Hydrogen at the focus of a hard half spheroid

Let r₁ and r₂ be the distances from z = −1 and z = 1 on the axis. An electron is kept to r₁ + r₂ < 10 and z > 0, with ψ = 0 on the boundary and H = −½∇² − 1/r₂, in atomic units. Enclose E, the lowest level with L_z = 0, in the 3D continuum.

Bounds are rounded outwards (lower ones down, upper ones up), as are the least and greatest ratios before they are added. Gaps come from the printed numbers.

Removing the wall gives E ≥ −1/2. The ball of radius 1 about the nucleus fits inside, so a local-energy bound in it gives E ≤ 2.374. The ball of radius 5 contains the cavity, so a local-energy bound in it gives E ≥ −0.4965.

With ξ, η = (r₁ ± r₂)/2 and ψ = f(ξ)g(η), 2r₁r₂(H − ε)ψ/ψ = α(ξ) + β(η), where
  αf = (1 − ξ²)f″ − 2ξf′ − (2εξ² + 2ξ)f,
  βg = (η² − 1)g″ + 2ηg′ + (2εη² − 2η)g.
For positive f and g that vanish at the wall, min α + min β ≥ 0 proves E ≥ ε, and max α + max β ≤ 0 proves E ≤ ε, since (H − ε)ψ/ψ then has one sign (Barta). Put ξ = 1 + 4t in f and η = 1 − t in g, with derivatives in t from now on. When a quotient's numerator and denominator are expanded in t^j(1 − t)^(n − j), it is a weighted mean of the ratios of their coefficients.

At ε = −0.32:
  αf = −(½t + t²)f″ − (0.5 + 2t)f′ − (1.36 + 2.88t − 10.24t²)f, and a finite α needs f″(1) = −(5/3)f′(1),
  f = (1 − t)(26 − 45t + 38t² − 16t³ + 3t⁴) = 26 − 71t + 83t² − 54t³ + 19t⁴ − 3t⁵,
  α = (0.14 − 2.18t + 100.66t² − 295.98t³ + 341.12t⁴ − 172.48t⁵ + 30.72t⁶)/(26 − 45t + 38t² − 16t³ + 3t⁴),
  with ratios 0.14/26 ≈ 0.0054, −1.34/111 ≈ −0.0121, 91.86/203 ≈ 0.4525, 87.66/206 ≈ 0.4255, 37.44/123 ≈ 0.3044, 14.4/41 ≈ 0.3512, 2/6 ≈ 0.3333.
  βg = −(2t − t²)g″ − (2 − 2t)g′ − (2.64 − 3.28t + 0.64t²)g, and a finite β needs g″(1) = 0,
  g = (1 − t)(6 − 2t + t²) = 6 − 8t + 3t² − t³,
  β = (0.16 + 0.96t − 1.04t² + 4.56t³ − 0.64t⁴)/(6 − 2t + t²),
  with ratios 0.16/6 ≈ 0.0267, 1.6/22 ≈ 0.0727, 2.8/31 ≈ 0.0903, 6/20 ≈ 0.3000, 4/5 ≈ 0.8000.
Since −0.013 + 0.026 > 0, E ≥ −0.32.

At ε = −0.25:
  αf = −(½t + t²)f″ − (0.5 + 2t)f′ − (1.5 + 4t − 8t²)f,
  f = (1 − t)(43 − 64t + 49t² − 20t³ + 4t⁴) = 43 − 107t + 113t² − 69t³ + 24t⁴ − 4t⁵,
  α = (−11 − 34.5t + 200.5t² − 368t³ + 346t⁴ − 176t⁵ + 32t⁶)/(43 − 64t + 49t² − 20t³ + 4t⁴),
  with ratios −11/43 ≈ −0.2558, −100.5/194 ≈ −0.5180, −137/374 ≈ −0.3663, −131/396 ≈ −0.3308, −65/243 ≈ −0.2675, −24.5/82 ≈ −0.2988, −11/12 ≈ −0.9167.
  βg = −(2t − t²)g″ − (2 − 2t)g′ − (2.5 − 3t + ½t²)g,
  g = (1 − t)(16 − 6t + 4t² − 2t³ + t⁴) = 16 − 22t + 10t² − 6t³ + 3t⁴ − t⁵,
  β = (4 − 17t + 52t² − 60t³ + 19.5t⁴ + 4t⁵ − ½t⁶)/(16 − 6t + 4t² − 2t³ + t⁴),
  with ratios 4/16 ≈ 0.2500, 7/90 ≈ 0.0778, 27/214 ≈ 0.1262, 58/274 ≈ 0.2117, 41.5/199 ≈ 0.2085, 10/78 ≈ 0.1282, 2/13 ≈ 0.1538.
Since −0.255 + 0.250 < 0, E ≤ −0.25.

Polynomials fitted to flatten α and β do better, and are checked exactly. Numerical solutions guide the fits and each ε. The ranges are taken at ε ≈ E, and gaps are relative to the free level's binding 1/2. Degrees 2, 3 and 4 gave no enclosure.
degree | range of α | range of β | lower | upper | relative gap | seconds
6 | 0.037 | 0.0054 | −0.288 | −0.277 | 0.022 | 0.2
8 | 0.0041 | 2.1e-4 | −0.28480 | −0.28386 | 0.0019 | 0.1
11 | 8.9e-5 | 1.4e-6 | −0.284411 | −0.284391 | 4.0e-5 | 0.2
15 | 5.3e-7 | 1.7e-9 | −0.28440128 | −0.28440116 | 2.4e-7 | 0.3
α and β approach the separation constants −0.1312 and 0.1312 (uncertified).

Scaling the wall and both foci together:
focus's z | lower | upper
0.7 | −0.04371 | −0.04370
0.9 | −0.23271 | −0.23270
1 | −0.28441 | −0.28440
1.4 | −0.39445 | −0.39443